# Decoupling the two spins with squares of Cholesky vectors: two C–O π bonds and one lone pair of ketene with its C1–C2 bond stretched to 3.20 Å

Ketene (C₂H₂O, SMILES C=C=O, with its heavy atoms numbered from the left), with its C1–C2 bond stretched from 1.29 to 3.20 Å. It lies in the yz plane. Bond lengths in Å: C2–O 1.16. We keep 6 electrons in 6 localized RHF/cc-pVDZ orbitals, and freeze the other 16. Filled in the mean field: 1 = πx(C2–O), 2 = πy(C2–O), 3 = sp(C2). Empty: 4 = πy*(C2–O), 5 = πx*(C2–O), 6 = outer sp(C2). Outer orbitals lie beyond the valence shells. The exchange integrals (pq|pq) listed below are rounded up, to keep the repulsion positive.

H = Σ h_pq E_pq + ½ Σ (pq|rs) (E_pq E_rs − δ_qr E_ps), where E_pq = a†_p↑ a_q↑ + a†_p↓ a_q↓. It is defined by these rounded integrals, in units of 10 millihartree, with h_pq = h_qp and (pq|rs) = (qp|rs) = (rs|pq). Any others are zero.
h11 = −314, h22 = −314, h33 = −268, h44 = −263, h55 = −262, h66 = −146, h15 = 13, h24 = 13, h36 = 38
(11|11) = 65, (11|22) = 59, (11|33) = 37, (11|44) = 48, (11|55) = 52, (11|66) = 32, (22|22) = 64, (22|33) = 37, (22|44) = 52, (22|55) = 48, (22|66) = 32, (33|33) = 64, (33|44) = 52, (33|55) = 52, (33|66) = 52, (44|44) = 57, (44|55) = 52, (44|66) = 43, (55|55) = 57, (55|66) = 43, (66|66) = 46
(12|12) = 3, (13|13) = 2, (14|14) = 2, (15|15) = 14, (16|16) = 1, (23|23) = 2, (24|24) = 14, (25|25) = 2, (26|26) = 1, (34|34) = 8, (35|35) = 8, (36|36) = 11, (45|45) = 3, (46|46) = 3, (56|56) = 3
(11|15) = −11, (11|24) = −10, (11|36) = −6, (22|15) = −10, (22|24) = −11, (22|36) = −6, (33|15) = 10, (33|24) = 10, (33|36) = −15, (44|15) = 2, (44|24) = 3, (44|36) = −12, (55|15) = 3, (55|24) = 2, (55|36) = −12, (66|15) = 8, (66|24) = 8, (66|36) = −10
(12|14) = −1, (12|25) = −1, (12|45) = 2, (13|35) = 3, (13|56) = −1, (14|25) = 1, (15|24) = 11, (15|36) = −4, (16|35) = −1, (16|56) = 1, (23|34) = 3, (23|46) = −1, (24|36) = −4, (26|34) = −1, (26|46) = 1, (34|46) = −2, (35|56) = −2

Proved bounds are rounded outwards, and the gaps between them come from the printed numbers. Means, estimates and other approximate numbers below are rounded one at a time, so a list of them can miss its exact total in the last digit, and one that shows as zero may just be small. The bounds and gains that are used to compare choices come from unrounded coefficients, so a proof with rounded ones can differ from them. Choices that are combined are tuned again together, so their gains do not simply add.

The aim is to bound the lowest energy E of 6 electrons from below. Every level has a state with three electrons of each spin. One spin then has 20 states, against 400 for both together. So the plan is to pay for the repulsion between opposite spins with squares, and to solve what is left for each spin exactly.

## A trial state

H is small enough to diagonalize numerically, so we use the ground state and its energy to choose a short trial state, allowing up to seven configurations and 26 determinants in all. For an upper bound, mix these configurations, where |↑↑2↓↓0⟩ means a†_1↑ a†_2↑ a†_3↑ a†_3↓ a†_4↓ a†_5↓ acting on the vacuum, and so on:
φ1 = |222000⟩
φ2 = |↑↑2↓↓0⟩ − |↑↓2↑↓0⟩ − |↓↑2↓↑0⟩ + |↓↓2↑↑0⟩
φ3 = |202200⟩
φ4 = |022020⟩
φ5 = |220200⟩
φ6 = |220020⟩
φ7 = |220002⟩
The determinant |222000⟩ has the energy −2·314 − 2·314 − 2·268 + 65 + 64 + 64 + 4·59 + 4·37 + 4·37 − 2·3 − 2·2 − 2·2 = −1081. By the Slater–Condon rules, the lower triangle of ⟨φi|H + 1081|φj⟩ is
φ1: 0
φ2: 42, 504
φ3: 14, 40, 101
φ4: 14, 40, 0, 102
φ5: 8, 0, 2, 0, 83
φ6: 8, 0, 0, 2, 3, 85
φ7: 11, 0, 0, 0, 3, 3, 190
Take ψ = 100 φ1 − 6 φ2 − 10 φ3 − 10 φ4 − 8 φ5 − 8 φ6 − 5 φ7. Then ⟨ψ|H + 1081|ψ⟩ = −77950 and ⟨ψ|ψ⟩ = 10497, so E ≤ −1081 − 77950/10497 ≤ −1088.42.

## The repulsion between the spins

For one spin, let δn1 be the occupation of orbital 1 less its value in φ1, let T12 = a†_1 a_2 + a†_2 a_1, and so on, and let X_pq be δn_p for p = q and T_pq for p < q. Then
H = −459 + H↑ + H↓ + C, with C = Σ (pq|rs) X_pq↑ X_rs↓.
Here H↑ has all the terms that act only on up electrons, along with the mean field of the down electrons in φ1, and likewise H↓. Eliminate δn6, since the δn add up to zero, and factorize C by Cholesky's method, each time taking the largest remaining diagonal element among the T that excite φ1. Stop at a limit of seven vectors. With the vectors rounded, and their weights lowered to keep the rest positive,
C = 13.9 L1↑ L1↓ + 9.7 L2↑ L2↓ + 7.9 L3↑ L3↓ + 7.9 L4↑ L4↓ + 5.2 L5↑ L5↓ + 1.9 L6↑ L6↓ + 1.5 L7↑ L7↓ + C′
L1 = T15 − 1.36 δn1 − 1.29 δn2 + 0.14 δn3 − 0.43 δn4 − 0.36 δn5 + 0.79 T24 − 0.29 T36
L2 = T36 − 0.15 δn1 − 0.12 δn2 − 0.45 δn3 − 0.38 δn4 − 0.35 δn5 − 0.08 T24
L3 = T34 + 0.38 T23 − 0.13 T26 − 0.25 T46
L4 = T35 + 0.38 T13 − 0.13 T16 − 0.25 T56
L5 = T24 − 0.6 δn1 − 0.94 δn2 + 0.02 δn3 − 0.11 δn4 − 0.44 δn5 − 0.01 T36
L6 = T14 − 0.5 T12 + 0.5 T25
L7 = T25 − 0.34 T12 + 0.03 T14
Exact elimination shows that the matrix of C′ is positive too, so C′ is a sum of more such terms.

## The plain squares

The square (L↑ + L↓)² shows that L↑ L↓ ≥ −½ L↑² − ½ L↓². Using this for every term cancels the repulsion within each spin too, and leaves each spin the one-electron operator
F = −341.5 − 35.5 δn1 − 37 δn2 − 39.5 δn3 − 2.5 δn4 − 1.5 δn5 + 53.5 δn6 − 6.5 T15 − 6.5 T24 − 1.5 T36
Its lowest eigenvalue, rounded down and checked in exact arithmetic, gives Onsager's bound, E ≥ −459 − 2·343.91 = −1146.82, which is about 58.40 below the upper bound. In φ1, each T_ia from a filled to an empty orbital has ⟨T_ia²⟩ = 1, so these squares have the mean Σ (ia|ia) = 2 + 14 + 1 + 14 + 2 + 1 + 8 + 8 + 11 = 61.

## Squares that nearly vanish

Let A be the anti-Hermitian partner of L, with a†_i a_a − a†_a a_i in place of each such T_ia, and no other terms. Then L + A annihilates φ1. For any w > 0 and any y,
w |L↑ + y A↑ + L↓/4w|² = ½ L↑ L↓ + w |L↑ + y A↑|² + L↓²/16w,
where |B|² = B†B, and the same square with the spins exchanged pays for the other half. The plain square has w = ¼ and y = 0. With y near 1, a larger w lowers φ1 less, but lowers the state that L excites more. Suppose that L has the weight K, and that the state excited by its first T lies Δ above φ1 in F. If nothing else mattered, the best values would be w = √(Δ² + K²)/4K and y = Δ/√(Δ² + K²), and would raise the bound by K + Δ − √(Δ² + K²).

That estimate takes each vector alone, and ignores all other states and terms. The last column is what each really adds to those above it, with every w and y tuned (computed, not proved).

| vector | K | Δ | estimated w | estimated gain | computed gain |
| --- | --- | --- | --- | --- | --- |
| L1 | 13.9 | 34 | 0.7 | 11.17 | 16.93 |
| L2 | 9.7 | 93 | 2.4 | 9.20 | 8.43 |
| L3 | 7.9 | 37 | 1.2 | 7.07 | 5.44 |
| L4 | 7.9 | 38 | 1.2 | 7.09 | 4.92 |
| L5 | 5.2 | 34.5 | 1.7 | 4.81 | 3.37 |
| L6 | 1.9 | 33 | 4.3 | 1.85 | 2.20 |
| L7 | 1.5 | 35.5 | 5.9 | 1.47 | 1.19 |

Treat L1, L2, L3, L4, L5, L6 and L7, and keep the plain squares for the rest. Each spin is then left with the matrix F − Σ K (w |L + y A|² + L²/16w − ½ L²). Rounding can spoil the best w and y, so for a proof we tune them three times, with different safety margins, and keep the best rounded set.
Tuning gives (w, y) = (0.35, 0.79) for L1, (w, y) = (1.28, 0.97) for L2, (w, y) = (0.64, 0.85) for L3, (w, y) = (0.67, 0.87) for L4, (w, y) = (0.41, 0.99) for L5, (w, y) = (0.92, 1.27) for L6 and (w, y) = (0.96, 1.11) for L7. With one spin's occupations written in a row, the lowest diagonal elements of its matrix are then about
111000: −320.2, 110100: −314.3, 101100: −310.5, 011100: −309.6, 110010: −314.5, 100110: −321.2, 010110: −320.2, 001110: −313.5
Its lowest eigenvector has a weight of about 0.00 on the mean field, and its lowest eigenvalue is at least −322.69. So E ≥ −459 − 2·322.69 = −1104.38.

The lower bound is at most 15.96 below the upper bound. Evaluating each nonnegative part in ψ shows where that slack lies.

| part | slack |
| --- | --- |
| the squares for L1 | 3.98 |
| the squares for L2 | 0.36 |
| the squares for L3 | 0.85 |
| the squares for L4 | 0.75 |
| the squares for L5 | 1.06 |
| the squares for L6 | 0.51 |
| the squares for L7 | 0.27 |
| the plain squares for the rest of C | 3.09 |
| each spin's matrix, above its lowest eigenvalue | 5.08 |
| rounding of the total and of the rows above | 0.01 |

## Recentring

Each spin can now move away from the mean field without paying for the repulsion between the two spins' displacements. To make it pay, measure each X from a new centre x. Then
C = Σ (pq|rs) [(X↑ − x)_pq (X↓ − x)_rs + x_pq (X↑ + X↓ − x)_rs].
Treat the first term as before, with the same A, and give each spin its own linear term and half of the constant. The best centres are the means of the X in the lowest state, or mixture of states, that results.

In the present eigenvector, the largest means are about −0.85 for δn2, −1.00 for δn3 and 1.00 for δn5. A numerical search leads to the centres −0.05 for δn1, −0.05 for δn2, −0.04 for δn3, 0.07 for δn4, 0.07 for δn5, 0.04 for T15, −0.01 for T24 and 0.04 for T36.
Tuning gives (w, y) = (0.46, 0.71) for L1, (w, y) = (1.14, 0.98) for L2, (w, y) = (0.63, 0.92) for L3, (w, y) = (0.64, 0.91) for L4, (w, y) = (0.5, 0.93) for L5, (w, y) = (0.69, 1.24) for L6 and (w, y) = (0.61, 0.96) for L7. With one spin's occupations written in a row, the lowest diagonal elements of its matrix are then about
111000: −319.8, 110100: −316.9, 101100: −311.0, 110010: −315.7, 011010: −307.7, 100110: −320.0, 010110: −319.8, 001110: −310.4
Its lowest eigenvector has a weight of about 0.95 on the mean field, and its lowest eigenvalue is at least −320.23. So E ≥ −459 − 2·320.23 = −1099.46.

The lower bound is at most 11.04 below the upper bound. Evaluating each nonnegative part in ψ shows where that slack lies.

| part | slack |
| --- | --- |
| the squares for L1 | 3.22 |
| the squares for L2 | 0.45 |
| the squares for L3 | 0.73 |
| the squares for L4 | 0.72 |
| the squares for L5 | 0.85 |
| the squares for L6 | 0.55 |
| the squares for L7 | 0.33 |
| the plain squares for the rest of C | 3.11 |
| each spin's matrix, above its lowest eigenvalue | 1.07 |
| rounding of the total and of the rows above | 0.01 |

## Result

So −1099.46 ≤ E ≤ −1088.42 is proved for this Hamiltonian. The window is 11.04 wide (about 110 millihartree), against the 7.42 by which the upper bound lies below the mean-field determinant. Diagonalizing in floating point gives E ≈ −1090.08, which isn't part of the proof.